A particle in a floor plan of 15 rectangles

· A · · ·
· B C D ·
E F G H I
J K L M ·
N O · · ·

The columns are 4, 1, 1, 2 and 2 wide, and the rows, from the top, 4, 1, 1, 3 and 3 high. Bound the lowest eigenvalue λ of the continuum −∇² in the lettered region, with ψ = 0 on its walls. How much does λ rise when one rectangle is removed?

Bounds, including those on each rise, are rounded outwards (lower ones down, upper ones up). Gaps and rises come from the printed bounds.

Enlarging the region lowers λ, so the enclosing 10×12 box gives λ ≥ π²(1/100 + 1/144) ≥ 0.1672. Rounding it into a disc of the same area 57 also lowers it (Faber–Krahn), so λ ≥ 2.4048²π/57 ≥ 0.3187. Along a wall-to-wall chord of length ℓ, the kinetic energy is at least π²/ℓ² per unit probability. Summed over the axis-parallel chords through a point, 1/ℓ² is 1/144 + 1/100 = 61/3600 in F; 1/144 + 1/64 = 13/576 in K; 1/100 + 1/49 = 149/4900 in E; 1/64 + 1/49 = 113/3136 in J; 1/144 + 1/25 = 169/3600 in O; 1/100 + 1/25 = 1/20 in G and H; and no less in A, B, C, D, I, L, M and N. So λ ≥ 61π²/3600 ≥ 0.1672.

The inscribed 5×7 rectangle EFJKNO gives λ ≤ 74π²/1225 ≤ 0.5963. A better trial state mixes the normalized ground states of three rectangles, each extended by zero: u₁ on EFJKNO (5×7, level 0.5963), u₂ on EFGHJKLM (8×4, level 0.7711) and u₃ on BCDFGHKLM (4×5, level 1.012). Where they overlap, (∫uᵢuⱼ, ∫∇uᵢ·∇uⱼ) is (0.531, 0.190) for u₁u₂; (0.0213, −0.111) for u₁u₃; (0.558, 0.307) for u₂u₃. These are rounded to the safe side, and ψ = 5u₁ + 2u₂ + u₃ has ∫ψ² ≥ 43.065 and ∫|∇ψ|² ≤ 22.9219, so λ ≤ 0.5323.

Hersch's method gives each shared edge its own number p, and adds p∫ψ² over that edge to the energy on one side and −p∫ψ² on the other, which changes nothing in total. Each rectangle then separates into intervals with these Robin coefficients at their ends (∞ at walls), and λ is at least the lowest rectangle's level. The table gives each interval's two coefficients and its ground state, with rounded constants and coordinates measured within the rectangle, and adds up the exact levels, each rounded down.

rectangle | x ends: ground state | y ends: ground state | level ≥
A | (∞, ∞): sin(πx) | (−3.06, ∞): sinh(3.06(4−y)) | 9.869 − 9.364 = 0.505
B | (∞, 0.07): sin(1.61x) | (−1.52, 3.06): sinh(1.46(1−y) + 0.52) | 2.605 − 2.143 = 0.462
C | (−0.07, 0.27): cos(0.412x + 0.17) | (−0.9, ∞): sin(0.542(1−y)) | 0.169 + 0.294 = 0.463
D | (−0.27, ∞): sin(0.561(2−x)) | (−0.95, ∞): sin(0.385(1−y)) | 0.314 + 0.148 = 0.462
E | (∞, −0.33): sinh(0.253x) | (−0.82, ∞): sin(0.722(1−y)) | −0.064 + 0.520 = 0.456
F | (0.33, −0.03): cos(0.513x − 0.57) | (−0.5, 1.52): sin(0.440(1−y) + 0.28) | 0.263 + 0.193 = 0.456
G | (0.03, 0.4): cos(0.621x − 0.048) | (−0.43, 0.9): sin(0.268(1−y) + 0.29) | 0.385 + 0.071 = 0.456
H | (−0.4, 3.06): sin(0.195(2−x) + 0.064) | (−0.22, 0.95): cos(0.646y + 0.33) | 0.037 + 0.416 = 0.453
I | (−3.06, ∞): sinh(3.06(2−x)) | (∞, ∞): sin(πy) | −9.364 + 9.869 = 0.505
J | (∞, 0.14): sin(0.466x) | (0.22, 0.82): sin(0.487(3−y) + 0.54) | 0.216 + 0.236 = 0.452
K | (−0.14, 0.34): cos(0.378x + 0.35) | (0.77, 0.5): cos(0.558y − 0.94) | 0.142 + 0.311 = 0.453
L | (−0.34, 0.46): sinh(0.187(1−x) + 0.43) | (∞, 0.43): sin(0.706y) | −0.036 + 0.498 = 0.462
M | (−0.46, ∞): sin(0.243(2−x)) | (∞, 0.22): sin(0.635y) | 0.059 + 0.402 = 0.461
N | (∞, 0.63): sin(0.596x) | (∞, −0.22): sin(0.325y) | 0.355 + 0.105 = 0.460
O | (−0.63, ∞): sin(1.02(1−x)) | (∞, −0.77): sinh(0.753y) | 1.031 − 0.568 = 0.463

Hence λ ≥ 0.452, set by J. Subdividing tightens this. Each row below uses the optimal p on its grid for the lower bound, and Rayleigh–Ritz with piecewise biquadratic functions for the upper one. Graded parts grow as 1:3:5:… from both ends.

parts per side | numbers p | functions | lower | upper | gap/upper | time
1 | 20 | 41 | 0.456 | 0.492 | 7.3% | 6 ms
2 equal | 100 | 201 | 0.470 | 0.487 | 3.5% | 20 ms
4 equal | 440 | 881 | 0.4780 | 0.4855 | 1.5% | 50 ms
8 equal | 1840 | 3681 | 0.4818 | 0.4850 | 0.66% | 0.1 s
8 graded | 1840 | 3681 | 0.4829 | 0.4847 | 0.37% | 0.3 s
16 graded | 7520 | 15041 | 0.48411 | 0.48459 | 0.099% | 0.8 s

The certificate's 0.452 closes 80% of the gap between Faber–Krahn's 0.3187 and the upper bound 0.48459.

Removing a rectangle can only raise λ. The same method encloses the new level, here for seven of the rectangles, favouring the well-occupied ones, beside the (uncertified) probability that each held before. Rises are measured from [0.48411, 0.48459].

removed | probability | lower | upper | rise
E | 2.2% | 0.5936 | 0.5949 | 22% to 23%
G | 1.5% | 0.5324 | 0.5332 | 9.8% to 11%
H, which cuts off I | 0.9% | 0.5112 | 0.5120 | 5.4% to 5.8%
J | 50% | 0.9797 | 0.9806 | 102% to 103%
K | 14% | 0.7627 | 0.7640 | 57% to 58%
L | 6.9% | 0.5949 | 0.5951 | 22% to 23%
N | 19% | 0.6621 | 0.6630 | 36% to 37%